Making a bootstrap see the offset charge of a circuit of four Josephson junctions on three islands

Superconducting islands 1, 2 and 3 and the ground, 0, are joined by the junctions 1–0 (area 2), 1–3, 2–3 and 3–0 (two pairs at a time). A junction of the default area, 1, has capacitance C and Josephson energy 0.5, in units of e²/2C. A further capacitance C joins each of 1–2 and 2–3. H = 4(n − g)ᵀc⁻¹(n − g) + V, where c is the capacitance matrix in units of C, nⱼ = −i ∂/∂φⱼ counts Cooper pairs, with no cut-off, the offset charges are g = (0.4, 0, 0), and
  V = −cos φ₁ − 0.5 cos(φ₁ − φ₃) − 0.5 cos(φ₂ − φ₃) − 0.5 cos 2φ₃.
Bound the ground energy E₀.

Bounds, including those on the charging energy, ε and the shift, are rounded outwards (lower ones down, upper ones up). Gaps and percentages come from the printed numbers.

Here c = [4, −1, −1; −1, 3, −2; −1, −2, 4], so the charging energy at g = 0 is (32n₁² + 48n₁n₂ + 40n₁n₃ + 60n₂² + 72n₂n₃ + 44n₃²)/21. With the offsets it is (800n₁² + 1200n₁n₂ + 1000n₁n₃ + 1500n₂² + 1800n₂n₃ + 1100n₃² − 640n₁ − 480n₂ − 400n₃ + 128)/525. With uⱼ = exp(iφⱼ), n − g has the same commutators as n, so squares alone can't prove more than the ground energy at g = 0. But charges are integers, which makes each of these products P nonnegative:
  n₁(n₁ − 1), n₂(n₂ − 1), n₃(n₃ − 1), (n₁ + n₂)(n₁ + n₂ − 1), (n₁ + n₃)(n₁ + n₃ − 1), (n₂ + n₃)(n₂ + n₃ − 1), (n₁ − n₃)(n₁ − n₃ − 1), (n₁ − n₂)(n₁ − n₂ − 1), (n₂ − n₃)(n₂ − n₃ − 1), (n₁ + n₂ + n₃)(n₁ + n₂ + n₃ − 1)

Subtracting
  0.4(n₁ + n₂ + n₃)(n₁ + n₂ + n₃ − 1)
leaves the charging energy (590n₁² + 780n₁n₂ + 580n₁n₃ + 1290n₂² + 1380n₂n₃ + 890n₃² − 430n₁ − 270n₂ − 190n₃ + 128)/525, which is at least 0.0942 for all real n. Its offset can only raise the energy, so E₀ ≥ 0.0942 + min ε, where ε is the local energy of any exp F under (118n₁² + 156n₁n₂ + 116n₁n₃ + 258n₂² + 276n₂n₃ + 178n₃²)/105 + V. Take
  F = 0.52 cos φ₁ + 0.19 cos(φ₁ − φ₃) + 0.24 cos(φ₂ − φ₃) + 0.08 cos 2φ₃
  ∂₁F = −0.52 sin φ₁ − 0.19 sin(φ₁ − φ₃)
  ∂₂F = −0.24 sin(φ₂ − φ₃)
  ∂₃F = 0.19 sin(φ₁ − φ₃) + 0.24 sin(φ₂ − φ₃) − 0.16 sin 2φ₃
  ε = (−130445 − 218200 cos φ₁ − 29640 cos φ₃ + 79768 cos 2φ₁ − 18240 cos(φ₁ + φ₃) − 91500 cos(φ₁ − φ₃) − 13680 cos(φ₁ − φ₂) − 7680 cos(φ₂ + φ₃) − 70500 cos(φ₂ − φ₃) + 22300 cos 2φ₃ + 29640 cos(2φ₁ − φ₃) + 12480 cos(φ₁ + φ₂ − φ₃) + 24128 cos(φ₁ + 2φ₃) − 24128 cos(φ₁ − 2φ₃) − 12480 cos(φ₁ − φ₂ + φ₃) + 16245 cos(2φ₁ − 2φ₃) + 13680 cos(φ₁ + φ₂ − 2φ₃) + 18240 cos(φ₁ − 3φ₃) + 23040 cos(2φ₂ − 2φ₃) + 7680 cos(φ₂ − 3φ₃) + 11392 cos 4φ₃)/525000
A sum of squares proves ε ≥ −0.9, so E₀ ≥ −0.8058. On the charge states (−1, 0, 0), (0, 0, 0), (0, 0, 1), (0, 1, −1), (1, 0, −1), (1, 0, 0),
  H = [224/75, −0.5, 0, 0, 0, 0; −0.5, 128/525, 0, −0.25, −0.25, −0.5; 0, 0, 276/175, 0, 0, −0.25; 0, −0.25, 0, 848/525, 0, 0; 0, −0.25, 0, 0, 788/525, 0; 0, −0.5, −0.25, 0, 0, 96/175],
and the vector (0.16, 1, 0.09, 0.14, 0.14, 0.67) gives E₀ ≤ −0.23.

Level L imposes ⟨O†O⟩ ≥ 0 on products of up to L of V's exponentials, or up to L − 1 and one charge, and ⟨O†PO⟩ ≥ 0 on products of up to L − 1. The duals are checked exactly. The gap is the distance to the best upper bound, relative to the shift E₀(g) − E₀(0) ≈ 0.0785.

L | free moments | lower bound without P | with P | gap | seconds
1 | 41 | −0.766 | −0.741 | 4.7 | 0.08
2 | 437 | −0.46468 | −0.38565 | 0.13 | 17

A trial state with all |nⱼ| ≤ 9 gives E₀ ≤ −0.3757. At g = 0, the last bound without P and a similar trial state put E₀(0) in [−0.46468, −0.45420], so the shift lies in [0.0685, 0.0890]. At level 2 the heaviest term with P is about 0.57 O†PO, with P = (n₁ + n₂ + n₃)(n₁ + n₂ + n₃ − 1) and O ≈ 1 − 0.1u₁ − 0.2u₁⁻¹ + 0.1u₁⁻¹u₃, rounded to tenths and without any smaller terms.

kept at level 2 (selected cases) | lower bound | part of the full gain
no P | −0.46468 | 0%
only ⟨P⟩ ≥ 0 | −0.44783 | 21.3%
only single islands' P | −0.41529 | 62.5%
only P = n₁(n₁ − 1) | −0.41536 | 62.4%
only P = n₂(n₂ − 1) | −0.46468 | 0%
only P = n₃(n₃ − 1) | −0.46468 | 0%
only P = (n₁ + n₂)(n₁ + n₂ − 1) | −0.43597 | 36.3%
only P = (n₁ + n₃)(n₁ + n₃ − 1) | −0.43637 | 35.8%
only P = (n₂ + n₃)(n₂ + n₃ − 1) | −0.46468 | 0%
only P = (n₁ + n₂ + n₃)(n₁ + n₂ + n₃ − 1) | −0.39176 | 92.3%
everything | −0.38565 | 100%

The last optimum without P has ⟨n⟩ = g, and its least ⟨P⟩ is ⟨(n₁ + n₂ + n₃)(n₁ + n₂ + n₃ − 1)⟩ = −0.079, which no integer charge allows.

As the first offset varies:

g₁ | E₀, from level 2 and a trial state
0 | [−0.465, −0.454]
0.1 | [−0.461, −0.446]
0.2 | [−0.443, −0.427]
0.3 | [−0.414, −0.400]